29 free fermions in a floor plan of nine rectangles

· · A B C
D E F G ·
H I · · ·

The lettered columns are 1, 2, 1, 2 and 2 wide, and the rows, from the top, 2, 2 and 2 high. Spinless fermions fill the lowest 29 levels λₙ of the continuum −∇² in their union, which has hard walls. Bound each level and the total energy. What would spin change?

Bounds are rounded outwards (lower ones down, upper ones up). Gaps and percentages come from the printed bounds.

With area 28, the Li–Yau bound on the sum is 2π×29²/28 ≥ 188.7. Cutting the region into rectangles, and freeing each side that isn't entirely wall, lowers every level. A rectangle's levels are π² times the sum of (half-waves/length)² along x and y:

piece | size | hard on | levels/π²
ABC | 5×2 | left, right, top | (1/5)² + (1/4)² = 41/400; (2/5)² + (1/4)² = 89/400; (3/5)² + (1/4)² = 169/400; (1/5)² + (3/4)² = 241/400; (4/5)² + (1/4)² = 281/400; (2/5)² + (3/4)² = 289/400; (3/5)² + (3/4)² = 369/400; 1 + (1/4)² = 17/16; (4/5)² + (3/4)² = 481/400; (6/5)² + (1/4)² = 601/400; too high: 1 + (3/4)² = 25/16
DEHI | 3×4 | left, bottom, top | (1/6)² + (1/4)² = 13/144; (1/6)² + (1/2)² = 5/18; (1/2)² + (1/4)² = 5/16; (1/2)² + (1/2)² = 1/2; (1/6)² + (3/4)² = 85/144; (5/6)² + (1/4)² = 109/144; (1/2)² + (3/4)² = 13/16; (5/6)² + (1/2)² = 17/18; (1/6)² + 1 = 37/36; (1/2)² + 1 = 5/4; (5/6)² + (3/4)² = 181/144; (7/6)² + (1/4)² = 205/144; too high: (1/6)² + (5/4)² = 229/144
FG | 3×2 | right, bottom | (1/6)² + (1/4)² = 13/144; (1/2)² + (1/4)² = 5/16; (1/6)² + (3/4)² = 85/144; (5/6)² + (1/4)² = 109/144; (1/2)² + (3/4)² = 13/16; (5/6)² + (3/4)² = 181/144; (7/6)² + (1/4)² = 205/144; too high: (1/6)² + (5/4)² = 229/144

Hard partitions raise every level:

piece | size | levels/π²
ABFG, DEHI | 3×4 | (1/3)² + (1/4)² = 25/144; (1/3)² + (1/2)² = 13/36; (2/3)² + (1/4)² = 73/144; (1/3)² + (3/4)² = 97/144; (2/3)² + (1/2)² = 25/36; (2/3)² + (3/4)² = 145/144; 1 + (1/4)² = 17/16; (1/3)² + 1 = 10/9; 1 + (1/2)² = 5/4; (2/3)² + 1 = 13/9; 1 + (3/4)² = 25/16; (1/3)² + (5/4)² = 241/144; (4/3)² + (1/4)² = 265/144; too high: 1 + 1 = 2
C | 2×2 | (1/2)² + (1/2)² = 1/2; (1/2)² + 1 = 5/4; 1 + (1/2)² = 5/4; too high: 1 + 1 = 2

Crouzeix–Raviart levels μₙ on triangles of diameter at most h give 1/λₙ ≤ 1/μₙ + (0.1893h)² (Liu). This proves λ₃₁ ≥ 17.4, which lets the Lehmann–Goerisch method turn 30 piecewise polynomial Ritz functions into lower bounds. Level by level, there are four lower bounds and two upper ones:

n | ≥ cut | ≥ enclosing 8×6 box | ≥ Liu | ≥ Lehmann | ≤ Ritz | ≤ partitioned
1 | 0.89 | 0.42 | 1.38 | 1.3941 | 1.3942 | 1.72
2 | 0.89 | 0.89 | 1.62 | 1.6309 | 1.6310 | 1.72
3 | 1.01 | 1.25 | 2.71 | 2.7285 | 2.7286 | 3.57
4 | 2.19 | 1.66 | 3.33 | 3.3521 | 3.3522 | 3.57
5 | 2.74 | 1.71 | 3.78 | 3.8008 | 3.8009 | 4.94
6 | 3.08 | 2.48 | 4.09 | 4.1237 | 4.1238 | 5.01
7 | 3.08 | 2.62 | 4.85 | 4.8834 | 4.8835 | 5.01
8 | 4.16 | 2.74 | 5.63 | 5.6738 | 5.6739 | 6.65
9 | 4.93 | 3.08 | 6.42 | 6.4762 | 6.4763 | 6.65
10 | 5.82 | 3.56 | 6.57 | 6.6219 | 6.6220 | 6.86
11 | 5.82 | 3.85 | 6.60 | 6.6561 | 6.6562 | 6.86
12 | 5.94 | 4.12 | 7.99 | 8.0629 | 8.0630 | 9.94
13 | 6.93 | 4.54 | 8.34 | 8.4323 | 8.4324 | 9.94
14 | 7.13 | 4.93 | 9.05 | 9.1644 | 9.1646 | 10.49
15 | 7.47 | 4.95 | 9.59 | 9.7113 | 9.7114 | 10.49
16 | 7.47 | 5.00 | 10.18 | 10.3038 | 10.3039 | 10.97
17 | 8.01 | 5.77 | 10.59 | 10.7073 | 10.7075 | 10.97
18 | 8.01 | 5.82 | 10.78 | 10.8998 | 10.9000 | 12.34
19 | 9.10 | 6.32 | 11.09 | 11.2236 | 11.2238 | 12.34
20 | 9.32 | 6.64 | 11.52 | 11.6585 | 11.6586 | 12.34
21 | 10.14 | 6.85 | 12.18 | 12.3369 | 12.3371 | 12.34
22 | 10.48 | 7.00 | 12.48 | 12.6565 | 12.6568 | 14.26
23 | 11.86 | 7.47 | 13.62 | 13.8325 | 13.8330 | 14.26
24 | 12.33 | 7.83 | 14.09 | 14.3096 | 14.3102 | 15.43
25 | 12.40 | 8.01 | 14.50 | 14.7350 | 14.7359 | 15.43
26 | 12.40 | 8.24 | 15.22 | 15.4776 | 15.4786 | 16.52
27 | 14.05 | 8.24 | 15.44 | 15.7176 | 15.7187 | 16.52
28 | 14.05 | 8.65 | 16.13 | 16.3796 | 16.3846 | 18.17
29 | 14.82 | 9.32 | 16.18 | 16.4315 | 16.4375 | 18.17

Below, bracketing sums the cut and partitioned columns, and the finer Liu row and the last row sum theirs. The other rows are separate runs. Rows with a polynomial degree use Lehmann–Goerisch and Ritz, on meshes that are plain or graded towards the re-entrant corners. Liu's totals are compared with the last upper bound.

method | size | total ≥ | total ≤ | gap/upper | time
bracketing | 3 and 3 pieces | 216 | 294 | 27% | –
Liu, h = 0.56 | 596 edges | 225.8 | – | 16% | 0.1 s
Liu, h = 0.14 | 9872 edges | 265.9 | – | 1.3% | 2.4 s
degree 2 | 181 functions | no bound, as Ritz value 30 is 18.42 | 283.4 | – | 20 ms
degree 3 | 427 functions | 260 | 271 | 4.1% | 80 ms
degree 3, graded | 733 functions | 262.4 | 270.4 | 3.0% | 0.1 s
degree 5, graded | 2971 functions | 269.382 | 269.401 | 0.0071% | 0.4 s

With spin ½, the 29 particles can share orbitals.

up, down | lower | upper | share of the polarized energy
28, 1 | 254.34 | 254.36 | 94%
27, 2 | 239.59 | 239.61 | 89%
26, 3 | 226.60 | 226.62 | 84%
25, 4 | 214.48 | 214.49 | 80%
24, 5 | 203.54 | 203.56 | 76%
23, 6 | 193.36 | 193.37 | 72%
22, 7 | 184.41 | 184.42 | 68%
21, 8 | 177.42 | 177.44 | 66%
20, 9 | 171.56 | 171.58 | 64%
19, 10 | 166.53 | 166.54 | 62%
18, 11 | 161.96 | 161.97 | 60%
17, 12 | 159.12 | 159.14 | 59%
16, 13 | 156.85 | 156.86 | 58%
15, 14 | 155.71 | 155.72 | 58%